Interstitial ordering on the tetragonal lattice of chains, with a hard core, V₄, V₅ and V₅′

The infinite tetragonal lattice of chains consists of the integer points (x, y, z), with metric R² = 3x² + 3y² + z². Each site has an occupation n = 0 or 1, and H = Σ V nᵢnⱼ, counting each pair once, with couplings labelled by symmetry class. No two particles may form a pair of class 1, 2, 3 or 3′. The particles model guest atoms in the parallel tunnels of a framework, ignoring any lower symmetry of the host.

class | R² | example | pairs per site
1 | 1 | (0,0,0) to (0,0,1) | 1
2 | 3 | (0,0,0) to (1,0,0) | 2
3 | 4 | (0,0,0) to (1,0,1), Δz = ±1 | 4
3′ | 4 | (0,0,0) to (0,0,2), Δz = ±2 | 1
4 | 6 | (0,0,0) to (1,1,0) | 2
5 | 7 | (0,0,0) to (1,0,2), Δz = ±2 | 4
5′ | 7 | (0,0,0) to (1,1,1), Δz = ±1 | 4

Bound the least energy per site E₀ at each filling θ from 0 to close packing, for (V₄, V₅, V₅′) = (−6, 6, −5), (12, 11, 9), (10, 8, −9), (20, 3, 15), (6, −2, −3) and (6, −1, 5).

With spatial averages θ = ⟨n⟩ and P = ⟨nᵢnⱼ⟩, the energy per site is E = 2V₄P₄ + 4V₅P₅ + 4V₅′P₅′. An inequality that holds in every state of a small cluster can be averaged over all the cluster's symmetry images. That makes it a linear constraint on these moments in any configuration, periodic or not. Below, a, b, c, … are the values on a cluster's sites, in order, and brackets give the classes of their pairs. Coexisting domains of two structures attain the chord between their points (θ, E). Kanamori's method proves a chord to be E₀ by writing E minus the chord as a sum of nonnegative terms.

For (−6, 6, −5), E = −12P₄ + 24P₅ − 20P₅′. A search of periodic cells suggests these structures, with moments (θ, P₄, P₅, P₅′):
I: the empty lattice; (0, 0, 0, 0); E = 0
II: particles only where 3x + 3y + z ≡ 0 mod 6 (6-site cell); (1/6, 1/6, 0, 0); E = −2
III: particles only where 2x + 2y + z ≡ 0 mod 4 (4-site cell); (1/4, 1/4, 1/4, 0); E = 3

On the 4-site cluster a (0,0,−1), b (0,0,0), c (1,1,0), d (0,0,1) [ab, ad, bd excluded; bc in class 4; ac, cd in 5′], the integer N = a+b−c+d has ⟨N⟩ = 2θ and ⟨N²⟩ = 4θ − 2P₄ − 4P₅′, so N(N−1) ≥ 0 gives L₁ = θ − P₄ − 2P₅′ ≥ 0.
Chord I–II is exact, as E + 12θ = 12L₁ + 24P₅ + 4P₅′ ≥ 0.
On the 6-site cluster a (0,0,0), b (1,0,0), c (0,0,1), d (1,0,1), e (0,0,2), f (1,0,2) [ab, ac, ad, ae, bc, bd, bf, cd, ce, cf, de, df, ef excluded; af, be in 5], N = a+b+c+d+e+f has ⟨N⟩ = 6θ and ⟨N²⟩ = 6θ + 4P₅, so (N−1)(N−2) ≥ 0 gives L₂ = 1 − 6θ + 2P₅ ≥ 0.
Chord II–III is exact, as E − (60θ − 12) = 12L₁ + 12L₂ + 4P₅′ ≥ 0.
On (1,0,0), (0,1,0), (0,0,2) [ab in 4; ac, bc in 5], (a+b−c)(a+b−c−1) ≥ 0 gives L₃ = θ + P₄ − 2P₅ ≥ 0.
Also 1/4 − θ = (1/4)L₁ + (1/4)L₂ + (1/4)L₃ + (1/2)P₅′, so III is close-packed.

So at chemical potential μ the ground state has θ = 1/6 for −12 < μ < 60. A linear program at fixed θ also bounds E₀, starting from the range that the one-site moment leaves each term alone (Fréchet's inequalities). The table gives its bound at the θ of II and III as larger clusters are admitted, and the worst gap there, relative to |E| = 3 of III.

θ | 1/6 | 1/4 | gap
each term alone (Fréchet) | −16/3 | −8 | 367%
plus L on ≤ 3 sites | −16/3 | −8 | 367%
plus L on ≤ 4 sites | −2 | −3 | 200%
plus L on ≤ 6 sites | −2 | 3 | 0

For (12, 11, 9), E = 24P₄ + 44P₅ + 36P₅′. The candidates are:
I: θ = 0, E = 0
IV: particles only at (0,0,0), with periods (1,1,2), (1,−1,2), (−1,1,2) (8-site cell); (1/8, 0, 0, 0); E = 0
V: particles only where x + 3y + 2z ≡ 0 mod 6 (6-site cell); (1/6, 0, 0, 1/12); E = 3
III: θ = 1/4, E = 17

Chord I–IV is exact, as E = 24P₄ + 44P₅ + 36P₅′ ≥ 0.
On a (0,0,−1), b (1,0,−1), c (0,0,0), d (1,0,0), e (0,1,0), f (1,1,0), g (0,0,1), k (1,0,1) [ab, ac, ad, ae, ag, bc, bd, bf, bk, cd, ce, cg, ck, df, dg, dk, ef, eg, fk, gk excluded; cf, de in 4; ak, bg in 5; af, be, ek, fg in 5′], N = a+b+c+d+e+f+g+k has ⟨N⟩ = 8θ and ⟨N²⟩ = 8θ + 4P₄ + 4P₅ + 8P₅′, so (N−1)(N−2) ≥ 0 gives L₄ = 1 − 8θ + 2P₄ + 2P₅ + 4P₅′ ≥ 0.
Chord IV–V is exact, as E − (72θ − 9) = 9L₄ + 6P₄ + 26P₅ ≥ 0.
On a (0,0,0), b (1,0,0), c (0,1,0), d (1,1,0), e (0,0,1), f (1,0,1), g (0,1,1), k (1,1,1) [ab, ac, ae, af, ag, bd, be, bf, bk, cd, ce, cg, ck, df, dg, dk, ef, eg, fk, gk excluded; ad, bc, ek, fg in 4; ak, bg, cf, de in 5′], N = a+b+c+d+e+f+g+k has ⟨N⟩ = 8θ and ⟨N²⟩ = 8θ + 8P₄ + 8P₅′, so (N−1)(N−2) ≥ 0 gives L₅ = 1 − 8θ + 4P₄ + 4P₅′ ≥ 0.
Chord V–III is exact, as E − (168θ − 25) = 16L₂ + 6L₄ + 3L₅ ≥ 0.
So θ = 1/8 for 0 < μ < 72 and θ = 1/6 for 72 < μ < 168.

For (10, 8, −9), E = 20P₄ + 32P₅ − 36P₅′. The candidates are:
I: θ = 0, E = 0
V: θ = 1/6, E = −3
III: θ = 1/4, E = 13

Chord I–V is exact, as E + 18θ = 18L₁ + 38P₄ + 32P₅ ≥ 0.
Chord V–III is exact, as E − (192θ − 35) = 56L₁ + 16L₂ + 19L₅ ≥ 0.
So θ = 1/6 for −18 < μ < 192. At θ = 1/4 the linear program's bound, with Fréchet's inequalities always kept, drops from 13 to 4 without L₁. No other single L matters there.

For (20, 3, 15), E = 40P₄ + 12P₅ + 60P₅′. The candidates are:
I: θ = 0, E = 0
IV: θ = 1/8, E = 0
III: θ = 1/4, E = 13

Chord I–IV is exact, as E = 40P₄ + 12P₅ + 60P₅′ ≥ 0.
Chord IV–III is exact, as E − (104θ − 13) = 6L₄ + 7L₅ + 8P₅′ ≥ 0.
So θ = 1/8 for 0 < μ < 104.

For (6, −2, −3), E = 12P₄ − 8P₅ − 12P₅′. The candidates are:
I: θ = 0, E = 0
VI: particles only where 2x + 3y − z ≡ 0 mod 6 (6-site cell); (1/6, 0, 1/24, 1/12); E = −4/3
III: θ = 1/4, E = 1

On the tetrahedron a (0,0,0), b (1,1,0), c (0,1,1), d (1,0,2) [ac, bc excluded; ab in 4; ad, bd in 5; cd in 5′], N = a+b+c−d has ⟨N⟩ = 2θ and ⟨N²⟩ = 4θ + 2P₄ − 4P₅ − 2P₅′, so N(N−1) ≥ 0 gives L₆ = θ + P₄ − 2P₅ − P₅′ ≥ 0.
Chord I–VI is exact, as E + 8θ = 4L₁ + 4L₆ + 12P₄ ≥ 0.
Chord VI–III is exact, as E − (28θ − 6) = 16L₁ + 6L₅ + 4L₆ ≥ 0.
So θ = 1/6 for −8 < μ < 28. At θ = 1/6 the linear program's bound drops from −4/3 to −2 without L₁ and −5/3 without L₆. No other single L matters there.

For (6, −1, 5), E = 12P₄ − 4P₅ + 20P₅′. The candidates are:
I: θ = 0, E = 0
VII: particles only at (0,0,0), with periods (1,0,2), (−1,0,2), (0,2,0) (8-site cell); (1/8, 0, 1/16, 0); E = −1/4
III: θ = 1/4, E = 2

Chord I–VII is exact, as E + 2θ = 2L₃ + 10P₄ + 20P₅′ ≥ 0.
Chord VII–III is exact, as E − (18θ − 5/2) = 2L₃ + (5/2)L₅ + 10P₅′ ≥ 0.
So θ = 1/8 for −2 < μ < 18.

The searches whose results were kept took 0.07 s, with candidate clusters and inequalities already listed.